Glauber dynamics of the Ising antiferromagnet in a field on the honeycomb lattice

Every site of the honeycomb lattice (each site has 3 neighbours) has a spin + or −. A configuration's weight has a factor 1/2 per bond with equal spins and 2 per +. At rate 1 each site is redrawn given the rest. Bound the generator's least nonzero decay rate Δ, for all large periodic systems whose sides are multiples of 6 cells.

All bounds and ranges are rounded outwards (lower limits down, upper ones up). The percentage width comes from the printed bounds.

Dobrushin's bound. A one-site difference between two coupled copies heals at rate 1. It spreads to a neighbour no faster than its influence, the total variation by which it changes that neighbour's law. So Δ ≥ 1 − Σ influence. Throughout, outside neighbours are treated as independent, even if shared or adjacent, which only adds cases. A site's law, as one neighbour (the partner) changes, with one row for each value of its odds:
other neighbours | odds +:− without the partner | P(+) if the partner is +, − | influence
++ | 1:2 | 1/5, 1/2 | 3/10
+− | 2:1 | 1/2, 4/5 | 3/10
−− | 8:1 | 4/5, 16/17 | 12/85
Here 1 − (3·0.3) gives Δ ≥ 1/10.

Pairs. Minus the generator is a sum H of projectors hₓ = 1 − (conditional average over site x), which commute unless adjacent, so H² ≥ H + Σ{h,h′} over bonds. Also {h,h′} ≥ −c(h + h′), with c the two sites' maximal correlation given the rest. The largest distinct values:
their odds without each other | joint weights | c²
1:2, 1:2 | [[1,4], [4,4]] | 12²/(5·8·5·8) = 9/100
So the largest c equals the largest influence, and this gains nothing on Dobrushin.

The coefficient of h may depend on the other sites, which h leaves alone. An exact check shows {h,h′} + ah + a′h′ ≥ 0 with these a, listed by the site's odds without its partner, for partner +, −:
1:2 → 0.286, 0.306; 2:1 → 0.275, 0.363; 8:1 → 0.131, 0.286
Over its bonds, a site's a add up to 3·0.286 = 0.858 amid +++; 0.306 + 2·0.275 = 0.856 amid ++−; 2·0.363 + 0.131 = 0.857 amid +−−; 3·0.286 = 0.858 amid −−−. The largest possible sum is 0.858, so Δ ≥ 0.142.

Clusters. A semidefinite program shares the products in H² among the bonds and the connected sets of k sites, so that each set's Σb{h,h′} + Σah is ≥ 0 for every boundary. Then Δ ≥ 1 − Σa, summed over the sets that contain a site.
k | shapes | boundary cases | Δ ≥ (each a constant) | Δ ≥ (each a depends on the neighbours) | unknowns in the latter | seconds
2 | 1 | 6 | 0.0999 | 0.144 | 6 | 0.01
3 | 1 | 18 | 0.0999 | 0.169 | 20 | 0.04
4 | 2 | 37 | 0.138 | 0.180 | 36 | 0.2
5 | 2 | 84 | 0.146 | 0.184 | 65 | 3
Without the positive products of non-neighbours, k = 5 gives 0.167.

Upper bound. Δ ≤ ⟨H²⟩/⟨H⟩ for any test function. Take Σεₓuₓ, with u = 1, −1 on +, − and ε alternating in sign. With dₓ = hₓuₓ, the ratio is 1 + 2Σ_bonds Re(ε*ε′)⟨dd′⟩/Σ_sites |ε|²⟨d²⟩. Each average lies between its extremes over all boundary conditions of a surrounding patch:
patch | ⟨d²⟩ | ⟨dd′⟩ | Δ ≤
6 sites (0.01 s) | 0.538 to 0.811 | 0.14 to 0.241 | 0.483
10 sites (0.01 s) | 0.583 to 0.766 | 0.153 to 0.228 | 0.401
14 sites (0.02 s) | 0.631 to 0.756 | 0.165 to 0.21 | 0.346
20 sites (0.3 s) | 0.671 to 0.753 | 0.174 to 0.205 | 0.307
Per cell, the last is 1 + (−6·0.174)/(2·0.753). So 0.184 ≤ Δ ≤ 0.307, a width of 40% of the upper bound.